From DQ towards DQG, one inequality at a time: H₂SiP with Si–H1 at 1.8 Å, (7e, 6o)

The model geometry is planar C2v, with these bond lengths in Å: Si–P 2.07; each Si–H 1.49. Angle: H1–Si–H2 112°. From there Si–H1 is set to 1.8 Å, the pieces moving rigidly. H is the Coulomb Hamiltonian of 7 electrons in the 6 natural orbitals of a ²A′ CASSCF/cc-pVDZ solution, with 12 inner orbitals (10 a′, 2 a″) kept full. This finite model is defined by its integrals in double precision, and its lower bounds say nothing about the continuum.

Orbitals (Cs labels; main atomic weights):
1 (a′): σ(Si–P); P 3p 53%, P 3s 22%
2 (a′): σ(Si–H1); H1 1s 51%, Si 3p 35%
3 (a″): π(Si–P); P 3p 59%, Si 3p 40%
4 (a′): P 3p
5 (a″): π*(Si–P); Si 3p 58%, P 3p 41%
6 (a′): σ*(Si–H1); H1 1s 44%, Si 3p 25%, Si 3s 21%

The determinant Φ with occupations |222100⟩ and unpaired spins up lies at −630.7491 hartree. E is H's lowest doublet eigenvalue, in millihartree (mEh) from there, and −E will be called the correlation energy. Starting from the DQ lower bound, how much does each short violated inequality of type G buy?

Energy bounds are rounded outwards (lower ones down, upper ones up). The gaps and percentages that follow come from the printed numbers.

⟨H⟩ is linear in the one- and two-electron density matrices (the moments), so its minimum under conditions that every state obeys is a lower bound, here certified in interval arithmetic. The minimizing moments are called the optimum. With annihilators a, occupations n = a†a and their total N, ⟨B†B⟩ ≥ 0 for any linear combination B of monomials aa (D), a†a† (Q) or a†a (G). With S_z = S = 1/2, the sum rules are ⟨X(N↑ − 4)⟩ = ⟨X(N↓ − 3)⟩ = ⟨XS₊⟩ = 0 for X = 1 or a†a.

Full CI (108 ²A′ functions) gives a state Ψ with the leading weights |222100⟩ 0.909, |220120⟩ 0.045, |202102⟩ 0.019, |221110⟩ 0.013, |121111⟩ 0.0022, |022120⟩ 0.0022 and occupations 1.992, 1.951, 1.888, 1.001, 0.117, 0.051. Ψ proves E ≤ −48.13 and is numerically exact, so a lower bound's gap to that is its own slack. DQ gives E ≥ −171.7, a gap of 257% of the correlation energy, and DQG gives E ≥ −52.32 (8.7%, in 0.2 s). Each step below finds a few monomials that expose a violation in the last optimum, imposes the condition on all their combinations (a small block of its matrix), and minimizes again. Progress is given as a share of the way from DQ to DQG. Moments are uncertified, and those of the DQ optimum include the occupations 1.778, 1.527, 1.564, 1.156, 0.527, 0.447.

Step 1. The optimum violates G on orbitals 5 [π*(Si–P)] and 6 [σ*(Si–H1)]. For B = a†₅↑a₆↓, B†B = (1−n₅↑)n₆↓ = n₆↓ − n₅↑n₆↓ has the mean 0.021 in Ψ, but −0.112 in that optimum. Then E ≥ −170.8, up by 0.9, and 0.8% of the way.

Step 2. The optimum violates G on orbitals 3 [π(Si–P)], 4 [P 3p] and 5 [π*(Si–P)]. Take B₁ = a†₅↑a₄↓ and B₂ = a†₃↑a₄↓.
rounded mean of | Ψ | after step 1
B₁†B₁ = n₄↓(1−n₅↑) = n₄↓ − n₄↓n₅↑ | 0.003 | 0.250
B₂†B₂ = (1−n₃↑)n₄↓ = n₄↓ − n₃↑n₄↓ | 0.000 | 0.056
B₁†B₂ = −n₄↓a†₃↑a₅↑ | 0.000 | 0.242
In the last column the cross term's size exceeds the Cauchy–Schwarz limit √(0.250×0.056) = 0.118. For B = B₁ − B₂, ⟨B†B⟩ = 0.250 + 0.056 − 2×0.242 = −0.178, against 0.003 in Ψ. Then E ≥ −169.5, up by 1.3, and 1.8% of the way.

Step 3. The optimum violates G on orbitals 2 [σ(Si–H1)] and 4 [P 3p]. For B = a†₂↑a₄↓, B†B = (1−n₂↑)n₄↓ = n₄↓ − n₂↑n₄↓ has the mean 0.002 in Ψ, but −0.061 in that optimum. Then E ≥ −169.4, up by 0.1, and 1.9% of the way.

Step 4. The optimum violates G on orbitals 3 [π(Si–P)], 5 [π*(Si–P)] and 6 [σ*(Si–H1)]. Take B₁ = a†₃↑a₆↓ and B₂ = a†₅↑a₆↓.
rounded mean of | Ψ | after step 3
B₁†B₁ = (1−n₃↑)n₆↓ = n₆↓ − n₃↑n₆↓ | 0.002 | 0.094
B₂†B₂ = (1−n₅↑)n₆↓ = n₆↓ − n₅↑n₆↓ | 0.021 | 0.000
B₁†B₂ = −n₆↓a†₅↑a₃↑ | −0.002 | −0.115
In the last column B₂ has a mean square of about zero, which by Cauchy–Schwarz leaves no room for such a cross term. For B = B₁ + B₂, ⟨B†B⟩ = 0.094 + 0.000 − 2×0.115 = −0.136, against 0.019 in Ψ. Then E ≥ −168.5, up by 0.9, and 2.7% of the way.

Step 5. The optimum violates G on orbitals 4 [P 3p] and 6 [σ*(Si–H1)]. For B = a†₄↑a₆↓, B†B = (1−n₄↑)n₆↓ = n₆↓ − n₄↑n₆↓ has the mean 0.001 in Ψ, but −0.089 in that optimum. Then E ≥ −166.1, up by 2.4, and 4.7% of the way.

Step 6. The optimum violates G on orbital 5 [π*(Si–P)]. For B = a†₅↑a₅↓, B†B = (1−n₅↑)n₅↓ = n₅↓ − n₅↑n₅↓ has the mean 0.005 in Ψ, but −0.068 in that optimum. Then E ≥ −165.1, up by 1.0, and 5.5% of the way.

Step 7. The optimum violates G on orbitals 1 [σ(Si–P)], 2 [σ(Si–H1)] and 4 [P 3p]. Take B₁ = a†₂↑a₁↓ and B₂ = a†₂↑a₄↓.
rounded mean of | Ψ | after step 6
B₁†B₁ = n₁↓(1−n₂↑) = n₁↓ − n₁↓n₂↑ | 0.023 | 0.043
B₂†B₂ = (1−n₂↑)n₄↓ = n₄↓ − n₂↑n₄↓ | 0.002 | 0.000
B₁†B₂ = (1 − n₂↑)a†₁↓a₄↓ | 0.000 | −0.087
In the last column B₂ has a mean square of about zero, which by Cauchy–Schwarz leaves no room for such a cross term. For B = B₁ + B₂, ⟨B†B⟩ = 0.043 + 0.000 − 2×0.087 = −0.131, against 0.025 in Ψ. Then E ≥ −165.0, up by 0.1, and 5.6% of the way.

Step 8. The optimum violates G on orbitals 4 [P 3p], 5 [π*(Si–P)] and 6 [σ*(Si–H1)]. Take B₁ = a†₄↑a₅↓ and B₂ = a†₆↑a₅↓.
rounded mean of | Ψ | after step 7
B₁†B₁ = (1−n₄↑)n₅↓ = n₅↓ − n₄↑n₅↓ | 0.001 | 0.085
B₂†B₂ = n₅↓(1−n₆↑) = n₅↓ − n₅↓n₆↑ | 0.050 | −0.019
B₁†B₂ = −n₅↓a†₆↑a₄↑ | 0.003 | 0.083
The last column's −0.019 for B₂ is already impossible, and the cross term makes it worse. For B = B₁ − B₂, ⟨B†B⟩ = 0.085 − 0.019 − 2×0.083 = −0.100, against 0.045 in Ψ. Then E ≥ −164.6, up by 0.4, and 5.9% of the way.

Step 9. The optimum violates G on orbitals 2 [σ(Si–H1)], 3 [π(Si–P)] and 5 [π*(Si–P)]. Take B₁ = a†₂↑a₅↓ and B₂ = a†₂↑a₃↓.
rounded mean of | Ψ | after step 8
B₁†B₁ = (1−n₂↑)n₅↓ = n₅↓ − n₂↑n₅↓ | 0.002 | 0.068
B₂†B₂ = (1−n₂↑)n₃↓ = n₃↓ − n₂↑n₃↓ | 0.021 | 0.043
B₁†B₂ = (1 − n₂↑)a†₅↓a₃↓ | −0.002 | −0.108
In the last column the cross term's size exceeds the Cauchy–Schwarz limit √(0.068×0.043) = 0.054. For B = B₁ + B₂, ⟨B†B⟩ = 0.068 + 0.043 − 2×0.108 = −0.105, against 0.019 in Ψ. Then E ≥ −164.4, up by 0.2, and 6.1% of the way.

Step 10. The optimum violates G on orbitals 3 [π(Si–P)], 4 [P 3p] and 5 [π*(Si–P)]. Take B₁ = a†₅↑a₃↑, B₂ = n₄↓ and B₃ = a†₃↓a₅↓.
rounded mean of | Ψ | after step 9
B₁†B₁ = n₃↑(1−n₅↑) = n₃↑ − n₃↑n₅↑ | 0.937 | 0.642
B₂†B₂ = n₄↓ | 0.012 | 0.448
B₃†B₃ = (1−n₃↓)n₅↓ = n₅↓ − n₃↓n₅↓ | 0.051 | 0.170
B₁†B₂ = n₄↓a†₃↑a₅↑ | 0.000 | −0.187
B₁†B₃ = a†₃↑a₅↑a†₃↓a₅↓ = a†₃↑a†₃↓a₅↓a₅↑ | −0.208 | −0.311
B₂†B₃ = n₄↓a†₃↓a₅↓ | 0.000 | −0.162
For B = B₁ + B₂ + 2B₃, the last column gives ⟨B†B⟩ = 0.642 + 0.448 + 4×0.170 − 2×0.187 − 4×0.311 − 4×0.162 = −0.496, against 0.321 in Ψ. Then E ≥ −161.1, up by 3.3, and 8.9% of the way.

Some later steps, taken in the same way:
step | type | the block's lowest eigenvalue | E ≥ | of the way | gap over −E
15 | G | −0.036 | −154.8 | 14% | 222%
20 | G | −0.045 | −151.3 | 17% | 214%
30 | G | −0.034 | −146.7 | 21% | 205%
40 | G | −0.021 | −144.9 | 22% | 201%

At step 10, withdrawing the block of step 1, 2, 3, 4, 5, 6, 7, 8, 9 or 10 would cost under 0.1, 0.4, under 0.1, 4.0, 2.5, under 0.1, 0.2, under 0.1, 0.2 or 3.3 mEh. After step 40, the whole matrix still has an eigenvalue of −0.85 in G.